Density-matrix bounds for H₂PNCO as it twists about P–N, (6e, 6o)

The model geometry is Cs, with these bond lengths in Å: C–O 1.17; C–N 1.20; P–N 1.70; each P–H 1.42. Angles: O–C–N 180°, C–N–P 152°, H1–P–N 97°. Dihedral: C–N–P–H1 134°. From there the two halves turn rigidly about P–N, until the dihedral C–N–P–H1 is θ = 0°, 30°, 60°, 90°, 120°, 150° and 180°. At each point H is the Coulomb Hamiltonian of 6 electrons in the 6 natural orbitals of a singlet CASSCF/cc-pVDZ solution, with 16 inner orbitals kept full. This finite model is defined by its integrals in double precision, and its lower bounds say nothing about the continuum.

Orbitals at 120° (main atomic weights):
1: σ(P–N); N 2p 41%, P 3p 25%, N 2s 21%
2: mixed; O 2p 79%, N 2p 10%
3: mixed; O 2p 77%, N 2p 12%
4: π*(C–O, C–N); C 2p 50%, O 2p 17%, non-valence 18%
5: π*(C–O, C–N); C 2p 49%, O 2p 16%, non-valence 20%
6: σ*(P–N); P 3p 48%, N 2p 14%, non-valence 17%

E(θ) is H's lowest singlet eigenvalue, in millihartree (mEh) from −509.094 hartree. The correlation energy will mean its depth below the restricted Hartree–Fock solution of H that is reached from Φ, the closed-shell determinant of these orbitals with most weight in that state. How do the lower bounds hold up along this path, and do MP2 or coupled cluster fall below them?

Energy bounds are rounded outwards (lower ones down, upper ones up), and MP2, CCSD and CCSD(T) energies towards E. The bounds' gaps, and the percentages that follow, come from the printed numbers.

⟨H⟩ is linear in the one- and two-electron density matrices (the moments), so its minimum under conditions that every state obeys is a lower bound, here certified in interval arithmetic. The minimizing moments are called the optimum. With annihilators a, occupations n = a†a and their total N, ⟨B†B⟩ ≥ 0 for any linear combination B of monomials aa (D), a†a† (Q) or a†a (G). For aaa (T1) or a†aa (T2), the three-electron terms cancel in ⟨B†B + BB†⟩ ≥ 0. The moments are spin-invariant, and obey the sum rules ⟨X(N − 6)⟩ = ⟨XS_z⟩ = 0 for X = 1 or a†a.

Full CI gives the trial state Ψ, which is numerically exact, so the gaps below are the lower bounds' own slack.
θ | natural occupations | weight of Φ | correlation energy | E ≤
0° | 1.99 1.97 1.96 0.04 0.03 0.01 | 0.96 | 78.1 | −76.117
30° | 1.99 1.97 1.96 0.04 0.03 0.01 | 0.96 | 78.1 | −76.684
60° | 1.99 1.97 1.96 0.04 0.03 0.01 | 0.96 | 78.0 | −77.304
90° | 1.99 1.97 1.96 0.04 0.03 0.01 | 0.96 | 78.0 | −77.823
120° | 1.99 1.97 1.96 0.04 0.03 0.01 | 0.96 | 77.9 | −78.104
150° | 1.99 1.97 1.96 0.04 0.03 0.01 | 0.96 | 77.9 | −78.094
180° | 1.99 1.97 1.96 0.04 0.03 0.01 | 0.96 | 78.0 | −77.795

Lower bounds, with each gap as a share of the correlation energy:
θ | DQ | DQG | DQG+T1 | DQG+T1+T2
0° | −275.0 (255%) | −78.39 (2.9%) | −77.356 (1.6%) | −76.474 (0.46%)
30° | −275.0 (254%) | −79.00 (3.0%) | −77.923 (1.6%) | −77.038 (0.45%)
60° | −275.2 (254%) | −79.62 (3.0%) | −78.543 (1.6%) | −77.657 (0.45%)
90° | −275.3 (253%) | −80.11 (2.9%) | −79.060 (1.6%) | −78.176 (0.45%)
120° | −275.4 (253%) | −80.35 (2.9%) | −79.338 (1.6%) | −78.457 (0.45%)
150° | −275.4 (253%) | −80.34 (2.9%) | −79.328 (1.6%) | −78.447 (0.45%)
180° | −275.3 (253%) | −80.09 (2.9%) | −79.031 (1.6%) | −78.148 (0.45%)
mean seconds | 0.07 | 0.1 | 0.3 | 1.7

Next is the DQG optimum, uncertified. An eigenvalue is the least value of a condition's mean square over B with coefficients of norm 1 (– if above −10⁻⁵).
θ | DQG gap | largest difference from Ψ's occupations | T1 eigenvalue | T2 eigenvalue | gap closed by T1
0° | 2.273 | 0.0026 | −0.0027 | −0.0039 | 45%
30° | 2.316 | 0.0026 | −0.0027 | −0.0039 | 47%
60° | 2.316 | 0.0026 | −0.0027 | −0.0039 | 47%
90° | 2.287 | 0.0026 | −0.0027 | −0.0039 | 46%
120° | 2.246 | 0.0026 | −0.0028 | −0.0039 | 45%
150° | 2.246 | 0.0026 | −0.0028 | −0.0039 | 45%
180° | 2.295 | 0.0026 | −0.0027 | −0.0039 | 46%

At 0°, Ψ has the leading weights |222000⟩ 0.959, |211110⟩ 0.015, |220200⟩ 0.0091 (digits are occupations of that point's natural orbitals, in order). The DQG optimum violates T1, for example on orbitals 1 [σ(P–N)], 2 [mixed], 5 [π*(C–O, C–N)] and 6 [σ*(P–N)]. Take B₁ = a₆↓a₆↑a₂↑ and B₂ = a₆↓a₅↑a₁↑ (braces are anticommutators).
rounded mean of | Ψ | DQG
{B₁†, B₁} = n₂↑n₆↑n₆↓ + (1−n₂↑)(1−n₆↑)(1−n₆↓) = 1 − n₂↑ − n₆↑ − n₆↓ + n₂↑n₆↑ + n₂↑n₆↓ + n₆↑n₆↓ | 0.0227 | 0.0198
{B₂†, B₂} = n₁↑n₅↑n₆↓ + (1−n₁↑)(1−n₅↑)(1−n₆↓) | 0.0007 | −0.0001
{B₁†, B₂} = [n₆↓ + (1−n₆↓)]a†₂↑a†₆↑a₅↑a₁↑ = a†₂↑a†₆↑a₅↑a₁↑ | 0.0023 | 0.0038
The last column's −0.0001 for B₂ is already impossible, and the cross term makes it worse. For B = B₁ − 4B₂, ⟨B†B + BB†⟩ = 0.0198 − 16×0.0001 − 8×0.0038 = −0.0122, against 0.0155 in Ψ. Alone, this 2×2 block gives E ≥ −78.37, closing 0.9% of the gap.

At 60°, Ψ has the leading weights |222000⟩ 0.959, |211110⟩ 0.015, |220200⟩ 0.0090. The DQG optimum violates T1, for example on orbitals 1 [σ(P–N)], 3 [mixed] and 4 [π*(C–O, C–N)]. For B = a₄↑a₃↑a₁↑, {B†, B} = n₁↑n₃↑n₄↑ + (1−n₁↑)(1−n₃↑)(1−n₄↑) = 1 − n₁↑ − n₃↑ − n₄↑ + n₁↑n₃↑ + n₁↑n₄↑ + n₃↑n₄↑ has the mean 0.0003 in Ψ, but −0.0006 in that optimum. Alone, this inequality gains next to nothing.

MP2, CCSD (iterated from the CISD amplitudes) and CCSD(T) are floating-point values for the same H, on the restricted Hartree–Fock solution that Φ relaxes to.
θ | HOMO–LUMO gap (hartree) | MP2 | CCSD | CCSD(T)
0° | 1.02 | −65.2 | −75.17 | −75.82
30° | 1.02 | −65.8 | −75.73 | −76.38
60° | 1.02 | −66.4 | −76.35 | −77.00
90° | 1.02 | −67.0 | −76.87 | −77.52
120° | 1.03 | −67.2 | −77.15 | −77.80
150° | 1.03 | −67.2 | −77.14 | −77.79
180° | 1.02 | −66.9 | −76.84 | −77.49
All the values shown lie above the upper bounds, and so above E.

One point's lower bound and another's upper bound enclose E(0°) − E(120°), which the trial energies put at 1.987.
conditions | at least | at most | width over that
DQG | −78.39 − (−78.104) = −0.286 | −76.117 − (−80.35) = 4.233 | 227%
DQG+T1 | −77.356 − (−78.104) = 0.748 | −76.117 − (−79.338) = 3.221 | 124%
DQG+T1+T2 | −76.474 − (−78.104) = 1.63 | −76.117 − (−78.457) = 2.34 | 36%
Even the last rung cannot show that 120° is lower than 90°, 150° or 180°.